Proving the ground-state spin of a seven-site cluster with 12 bonds as a site energy varies

The seven sites have one orbital each, and the 12 bonds are 1–2–3–4–5–6, 1–6, 2–5, 2–6, 3–5, 3–6, 3–7 and 5–7. The Hamiltonian is H = −Σ tᵢⱼhᵢⱼ + U Σ nᵢ↑nᵢ↓, where hᵢⱼ = Σσ (c†ᵢσ cⱼσ + h.c.) hops along a bond. The hopping tᵢⱼ is −1.5 on 3–4, 3–7, 4–5 and 5–7, and −1 on the other bonds, with U = 4.

Let H(λ) be this Hamiltonian with the energy of sites 3 and 5 lowered by λ. E(S) is the finite model's lowest energy with seven electrons and total spin S. Which spin is lowest at each point of 1.5 ≤ λ ≤ 4?

Lower bounds are rounded down, intervals where the spin is proved are rounded inwards, and those that contain a crossing outwards. Percentages come from the printed intervals.

Values on a grid prove nothing in between, but each E is a minimum of functions linear in λ, and so is concave. It therefore lies above the chord through any two lower bounds, between their points, and below the straight line ⟨H(λ)⟩ of any one trial state, whose slope is that state's occupation of the shifted sites, with a minus sign. The lower bounds below come from verified Cholesky factorizations (the numbers of multiplets are 784 for S = 1/2 and 392 for S = 3/2; 1.4 s in all), and the lines from the lowest state at each point, rounded upwards.

λ | E(1/2) ≥ | line above E(1/2) | E(3/2) ≥ | line above E(3/2) | other spins ≥
1.5 | −9.1841 | −5.1012 − 2.7219λ | −9.0350 | −4.7825 − 2.8349λ | −7.5816
2.5 | −11.9764 | −4.8199 − 2.8625λ | −11.9389 | −4.5125 − 2.9705λ | −9.7227
2.85 | −12.9869 | −4.6895 − 2.9113λ | −12.9864 | −4.3934 − 3.015λ | −10.4970
3 | −13.4251 | −4.6288 − 2.932λ | −13.4400 | −4.3388 − 3.0337λ | −10.8329
4 | −16.4693 | −3.8769 − 3.148λ | −16.5342 | −3.9216 − 3.1531λ | −13.1325

The lines above E(3/2) from λ = 3 and 4 meet at λ ≈ 3.49414, at a height of −14.9390. The nearest rival chord, under E(1/2), is at −14.9294 there and clears both ends too, so S = 3/2 on that whole interval. Between λ = 2.5 and 2.85, the chord under E(3/2) minus the line −4.8199 − 2.8625λ above E(1/2) goes from 0.03725 to −0.008375, which gives S = 1/2 from 2.5 up to 2.785. Between λ = 3 and 2.85, the chord under E(1/2) minus the line −4.3388 − 3.0337λ above E(3/2) goes from 0.0148 to −0.002055, which gives S = 3/2 from 3 down to 2.869. The points were chosen one at a time, each near the middle of a long stretch that was still open. Using every interval's chords and the lines from its two ends, they decide this much:

point added | proved | share of the range left open
1.5 and 4 | S = 1/2 on (1.5, 2.03); S = 3/2 on (3.73, 4) | 68%
3 | S = 1/2 on (1.5, 2.19); S = 3/2 on (2.93, 4) | 30%
2.5 | S = 1/2 on (1.5, 2.78); S = 3/2 on (2.9, 4) | 4.8%
2.85 | S = 1/2 on (1.5, 2.8527); S = 3/2 on (2.8581, 4) | 0.22%

The doublet and the quartet cross somewhere in 2.8527 ≤ λ ≤ 2.8581. At λ = 2.85 their lines' slopes are −2.9113 and −3.015, so raising λ favours the quartet.